²²Na in the p1/2–s1/2–d5/2 shell model with pairing and quadrupole forces, spin 3

²²Na is modelled as five protons and five neutrons outside an inert ¹²C core, in the finite basis of the orbits 0p1/2, 1s1/2 and 0d5/2 at ε = 0, 3.1 and 3.9 MeV. They interact only through isovector pairing of time-reversed states, with G = 1 MeV (so that a J = 0 pair in one orbit gains (j + ½)G), and the force −0.4 MeV·(r₁r₂/b²)² P₂(cos θ₁₂) between distinct nucleons, for oscillator orbitals of length b. Bound E, the lowest of the 1,377 levels with spin I = 3 and either parity.

Bounds are rounded outwards (lower ones down, upper ones up). Gaps come from the printed numbers.

Diagonal elements of the interaction V, in MeV:
p1/2–p1/2, J = 0, 1: −1.00, 0
p1/2–s1/2, J = 0, 1: 0, 0 (T = 0) and 0, 0 (T = 1)
p1/2–d5/2, J = 2, 3: 0, 0 (T = 0) and 0, 0 (T = 1)
s1/2–s1/2, J = 0, 1: −1.00, 0
s1/2–d5/2, J = 2, 3: 0.16, −0.80 (T = 0) and −0.16, 0.80 (T = 1)
d5/2–d5/2, J = 0…5: −4.12, −0.74, −0.11, 0.46, 0.56, −0.40
Between J = 0 pairs in p1/2, s1/2, d5/2, V ≈ [−1.00, −1.00, −1.73; −1.00, −1.00, −3.12; −1.73, −3.12, −4.12].

Average over all determinants of protons (p1/2)² (s1/2)² (d5/2)¹, neutrons (p1/2)² (s1/2)² (d5/2)¹. Pair counts times means of the unrounded V, isospin 0 then 1, are 3·0 + 3·(−1.000) for p1/2–p1/2, 3·0 + 3·(−1.000) for s1/2–s1/2, 2·(−0.400) + 6·0.400 for s1/2–d5/2 and (7/12)·(−0.160) + (5/12)·0.024 for d5/2–d5/2, with a mean of 0 for the other 24 pairs. With Σε = 20.2, this centroid, taken without regard to spin, is 15.72.

H is the sum over 45 pairs of V + (ε₁ + ε₂)/9, whose lowest eigenvalues, with their (J, T), are at least −6.025 (0⁺, 1), −0.703 (3⁺, 0), −0.578 (1⁺, 0) and −0.209 (0⁺, 1). So E ≥ 45·(−6.025) ≥ −271.13. By Yang's bound one pair state holds at most 10·12/(2·20) = 3 pairs, so filling the multiplets gives E ≥ 9·(−6.025) + 21·(−0.703) + 9·(−0.578) + 6·(−0.209) ≥ −75.45.

Minimizing ⟨H⟩ over two-body density matrices that obey necessary conditions gives a lower bound. Coupled to good angular momentum, the matrix has 30 entries, with ⟨I²⟩ = 12 (which fixes the spin only on average). D, Q and G require ⟨O†O⟩ ≥ 0 for O = aa, a†a† and a†a, and T1 and T2 require ⟨O†O + OO†⟩ ≥ 0 for a†a†a† and a†a†a, in blocks labelled by the rank, parity and isospin of O. Where a row's optimum clearly violates a block not yet imposed, one is named.
conditions | blocks, largest size | E ≥ | gap | violated eigenvalue | time
D | 16, 3 | −162.66 | 2024% | G(1⁺, 0): −5.3 | 20 ms
DQ | 32, 3 | −161.06 | 2005% | G(0⁻, 0): −4.0 | 30 ms
DG | 36, 3 | −5.22 | 149% | Q(1⁺, 0): −0.046 | 30 ms
DQG | 52, 3 | −5.20 | 149% | T2(1/2⁺, 1/2): −0.17 | 40 ms
+T1 | 75, 8 | −3.60 | 130% | T2(1/2⁺, 1/2): −0.12 | 70 ms
+T2 | 102, 24 | 0.85 | 77% | – | 0.2 s
From above, diagonalization in the better parity sector (2,623 states, 0.2 s) gives 7.32. So 0.85 ≤ E ≤ 7.32 MeV, with the lower bound from the +T2 row, whose own certificate isn't printed. Gaps to that upper bound are shares of 8.40 MeV, the trial state's gain below the centroid.

In the trial state, the DQG certificate's squares make up its gap of 12.52 MeV (G 85%, D 15%, Q under 1%). Of its 20 G blocks, these matter most. Listed, from unrounded values, are the lowest eigenvalue at the DQ optimum, the MeV lost if the block is dropped, its squares' value in the trial state, and the main transitions in its leading square.
block | eigenvalue | loss | value | transitions
(0⁺, 1) | −1.38 | 12 | 0.02 | 65% d5/2→d5/2, 24% s1/2→s1/2, 11% p1/2→p1/2
(3⁺, 0) | −2.47 | 6.9 | 3.79 | 44% d5/2→s1/2, 34% s1/2→d5/2, 22% d5/2→d5/2
(1⁺, 0) | −4.00 | 4.5 | 0.57 | 48% s1/2→s1/2, 31% d5/2→d5/2, 21% p1/2→p1/2
(2⁺, 0) | −2.47 | 1.4 | 0.75 | 55% d5/2→s1/2, 45% s1/2→d5/2
(2⁻, 0) | −2.47 | 1.0 | 0.26 | 90% d5/2→p1/2, 10% p1/2→d5/2
(3⁻, 0) | −2.47 | 1.0 | 0.40 | 88% d5/2→p1/2, 12% p1/2→d5/2
(1⁺, 1) | −1.97 | 0.96 | 1.76 | 74% d5/2→d5/2, 26% s1/2→s1/2
(0⁻, 0) | −4.00 | 0.61 | 0.02 | 92% s1/2→p1/2, 8% p1/2→s1/2

The orbits' occupations (uncertified), and the number of pairs in the fullest J = 0 isotriplet:
optimum | p1/2 | s1/2 | d5/2 | pairs
DQ | 2.00 | 2.00 | 6.00 | 29.80
DQG | 3.59 | 1.86 | 4.56 | 3.59
+T1 | 3.75 | 1.90 | 4.35 | 3.47
+T2 | 3.79 | 2.32 | 3.89 | 3.23
diagonalization | 3.88 | 1.77 | 4.35 | 2.98

With ⟨H⟩ ≤ 7.32 added, the last rung proves that the lowest state has, on average, 1.93 to 4.00 nucleons in p1/2, 0.06 to 3.91 in s1/2 and 2.21 to 6.91 in d5/2. So s1/2 holds at least 0.09 fewer than the 4 of simple filling.